First stop band for sound in a laminate of four layers

Longitudinal waves cross an infinite laminate of period 1, obeying −(p u′)′ = λ w u with λ = (2πν)². Its layers have thicknesses d = 0.6, 0.2, 0.1 and 0.1, moduli p = 4, 10, 10 and 2, and densities w = 12, 3, 5 and 12. Bound the frequencies ν₁ and ν₂ at the edges of the first gap.

Bounds are rounded outwards (lower ones down, upper ones up). Percentages come from the printed numbers, and those after “at least” are rounded down.

The edges are the two lowest antiperiodic eigenvalues λⱼ = 1/xⱼ, and by Hadamard's theorem the period's transfer matrix has (2 + tr T)/4 = Π(1 − λxⱼ). A layer with r = d/p, m = wd and φ² = λrm multiplies (u, pu′) by [[cos φ, r sin φ/φ], [−λm sin φ/φ, cos φ]]. The running product T is a power series with exact rational coefficients, shown here cut short and rounded:

through layer | r | m | T₁₁ | T₁₂ | T₂₁ | T₂₂
1 | 0.15 | 7.2 | 1 − 0.54λ + 0.0486λ² | 0.15 − 0.027λ | −7.2λ + 1.296λ² | 1 − 0.54λ + 0.0486λ²
2 | 0.02 | 0.6 | 1 − 0.69λ + 0.078054λ² | 0.17 − 0.03874λ | −7.8λ + 1.6644λ² | 1 − 0.636λ + 0.068226λ²
3 | 0.01 | 0.5 | 1 − 0.7705λ + 0.096489λ² | 0.18 − 0.045533λ | −8.3λ + 2.0293λ² | 1 − 0.7235λ + 0.089258λ²
4 | 0.05 | 1.2 | 1 − 1.2155λ + 0.22537λ² | 0.23 − 0.087608λ | −9.5λ + 3.2149λ² | 1 − 0.9695λ + 0.16791λ²

The full, unrounded product has
(2 + tr T)/4 ≈ 1 − 0.54625 λ + 0.0983207 λ² − 0.00705980 λ³ + 0.000271259 λ⁴ − 6.48054×10⁻⁶ λ⁵ + …

The xⱼ are the Green's operator's eigenvalues, all positive, and Newton's identities give its traces sₙ = Σ xⱼⁿ:
s₁ = Σr Σm/4 = 0.23×9.5/4 = 0.54625
s₂ ≈ 0.54625 s₁ − 0.0983207 × 2 ≈ 0.101748
s₃ ≈ 0.54625 s₂ − 0.0983207 s₁ + 0.00705980 × 3 ≈ 0.0230516
s₄ ≈ 0.54625 s₃ − 0.0983207 s₂ + 0.00705980 s₁ − 0.000271259 × 4 ≈ 0.00535938
s₅ ≈ 0.54625 s₄ − 0.0983207 s₃ + 0.00705980 s₂ − 0.000271259 s₁ + 6.48054×10⁻⁶ × 5 ≈ 0.00126366

Since x₁ ≤ s₁, ν₁ ≥ 0.215 (Lyapunov, Krein). The ratio sₙ/sₙ₋₁ bounds x₁ from below, being a weighted mean of the xⱼ. Likewise the roots of (s₃ − xs₂)(s₅ − xs₄) = (s₄ − xs₃)² are Ritz values, and bound x₁ and x₂ from below. From these s₂ to s₅, x² − 0.36128x + 0.029177 ≈ 0, so x₁ ≥ 0.23940 and x₂ ≥ 0.121. Each leaves less of s₅ for the other: x₁⁵ + x₂⁵ ≤ s₅, with x₂ ≤ x₁, gives x₁ ≤ 0.26214 and x₂ ≤ 0.217. The exact traces confirm all four. Without rounding, in terms of ν = 1/(2π√x), and ending at other traces, against a true gap of about 0.04401 (uncertified, from the roots of 2 + tr T):

last trace | ν₁ | ν₂ | share of the gap proved
1 | ≥ 0.215 | ≥ 0.304 | none
2 | [0.281, 0.369] | ≥ 0.335 | none
3 | [0.298, 0.335] | ≥ 0.335 | none
4 | [0.305, 0.330] | [0.338, 0.975] | 18.2%
5 | [0.310, 0.326] | [0.341, 0.456] | 34.1%
6 | [0.3162, 0.3198] | [0.353, 0.373] | 75.4%
7 | [0.31762, 0.31802] | [0.3603, 0.3631] | 96.1%
8 | [0.317782, 0.317822] | [0.36161, 0.36197] | 99.5%
9 | [0.3177977, 0.3178016] | [0.361786, 0.361831] | 99.9%

Nine traces take 21 ms and forbid 0.3178016 < ν < 0.361786, a band 13% as wide as its central frequency. By their upper bounds, the two edges supply at least 45% and 35% of s₁, and 68% and 31% of s₃. The travel time is Σ√(rm) ≈ 1.04 + 0.110 + 0.0707 + 0.245, so Bragg's condition gives ν ≈ 0.341, inside the gap.